Rydberg blockade on a 10-site fragment of the face-centred cubic lattice, at detuning Δ = 3

Among 10 atoms, the blockaded pairs are 1–4, 1–6, 1–8, 2–4, 2–5, 2–6, 2–7, 2–9, 3–5, 3–7, 3–10, 4–6, 4–8, 4–9, 5–7, 5–9, 5–10, 6–8, 6–9, 7–9, 7–10. No such pair may be doubly excited. In units of half the Rabi frequency, H = −Σ σˣᵢ − Δk on the allowed configurations, where k counts excited atoms and Δ = 3. Bound the lowest energy E₀.

Bounds, including those on Hψ/ψ, ⟨k⟩ and the cliques' levels, are rounded outwards (lower ones down, upper ones up). Widths come from the printed bounds.

Keeping the blockade only inside the cliques {1,8}, {2,4,6,9}, {3,5,7,10} enlarges the space, which can only lower the energy. Each clique is then a superatom whose drive grows as √size, with lowest level −(3 + √(9 + 4×4))/2 = −4 and −(3 + √(9 + 4×2))/2 > −3.562, so E₀ ≥ −2×4 − 3.562 = −11.562.

Off-diagonal elements are ≤ 0, so E₀ ≥ min Hψ/ψ for any ψ > 0 (Barta). The N(k) configurations with k excitations leave at most F(k) atoms free to be excited. Take ψ = 1.16ᵏ. Then Hψ/ψ (last column) is lowest for an excited set that leaves the most free:
k | N | such a set | its free atoms | F | −k/1.16 − 3k − 1.16F ≥
0 | 1 | {} | {1…10} | 10 | −11.6
1 | 10 | {1} | {2,3,5,7,9,10} | 6 | −10.83
2 | 24 | {1,2} | {3,10} | 2 | −10.05
3 | 8 | {1,2,3} | {} | 0 | −11.59
So this ψ gives E₀ ≥ −11.60. From above, ψ = 2.5ᵏ weights the rows by N×6.25ᵏ ≈ 1, 62.5, 938, 1953. The unrounded weights give ⟨k⟩ ≥ 2.639, so E₀ ≤ −(3 + 2/2.5)⟨k⟩ ≤ −10.02.

Now let ψ be any function of k. Barta gives E₀ ≥ −10.9 if every ratio r(k) = ψ(k+1)/ψ(k) has F(k)r(k) ≤ 10.9 − 3k − k/r(k−1). Rounding each down:
  r(0) = 10.9/10 → 1.09
  r(1) = (10.9 − 3 − 1/1.09)/6 → 1.163
  r(2) = (10.9 − 6 − 2/1.163)/2 → 1.59
and finally 10.9 − 9 − 3/1.59 ≈ 0.013 ≥ 0. This is a tridiagonal eigenproblem with squared off-diagonals (k+1)F(k) = 10, 12, 6. Rayleigh's upper bound replaces F(k) by its mean (k+1)N(k+1)/N(k), giving 10, 2²×24/10 ≈ 9.60, 3²×8/24 ≈ 3.00.

Or each excited atom brings its own factor:
atoms | neighbours | factor | true occupation ≈
1, 3, 8, 10 | 1: {4,6,8} | 1.55 | 0.43
2, 9 | 2: {4,5,6,7,9} | 1.55 | 0.43
4, 5, 6, 7 | 4: {1,2,6,8,9} | 0.41 | 0.002
Of the 43 configurations, none is worse than the first of these three:
  none excited, all free: −6×1.55 − 4×0.41 ≥ −10.940
  {1,2,3} excited, none free: −9 − 3/1.55 ≥ −10.936
  {4,5} excited, none free: −6 − 2/0.41 ≥ −10.879
So E₀ ≥ −10.940, against −11.60 with one factor.

Barta's and Rayleigh's bounds, each optimized separately, with parameters counted after symmetry and widths relative to the 1.7049 that driving provably gains below −9:
  ψ(k), from the two tridiagonal eigenvalues (3 parameters): [−10.8920, −10.1545], 43%
  a factor per excited atom (3 parameters): [−10.9332, −10.7038], 13%
  × a function of k (5 parameters): [−10.7373, −10.7044], 1.9%
  × a factor per free atom (7 parameters): [−10.7078, −10.7049], 0.17%
  eigenvector (all 43 configurations): [−10.7050, −10.7049]

Eigenvectors also give E₀ ≥ −10.0691 at Δ = 2.75 and −11.3532 at 3.25. By concavity in Δ, the ground state's ⟨k⟩ lies between 4(10.7049 − 10.0691) = 2.5432 and 4(11.3532 − 10.7049) = 2.5932. So a measurement finds one of the 8 maximum independent sets with probability ≥ ⟨k⟩ − 2 ≥ 0.5432 (numerically 0.63).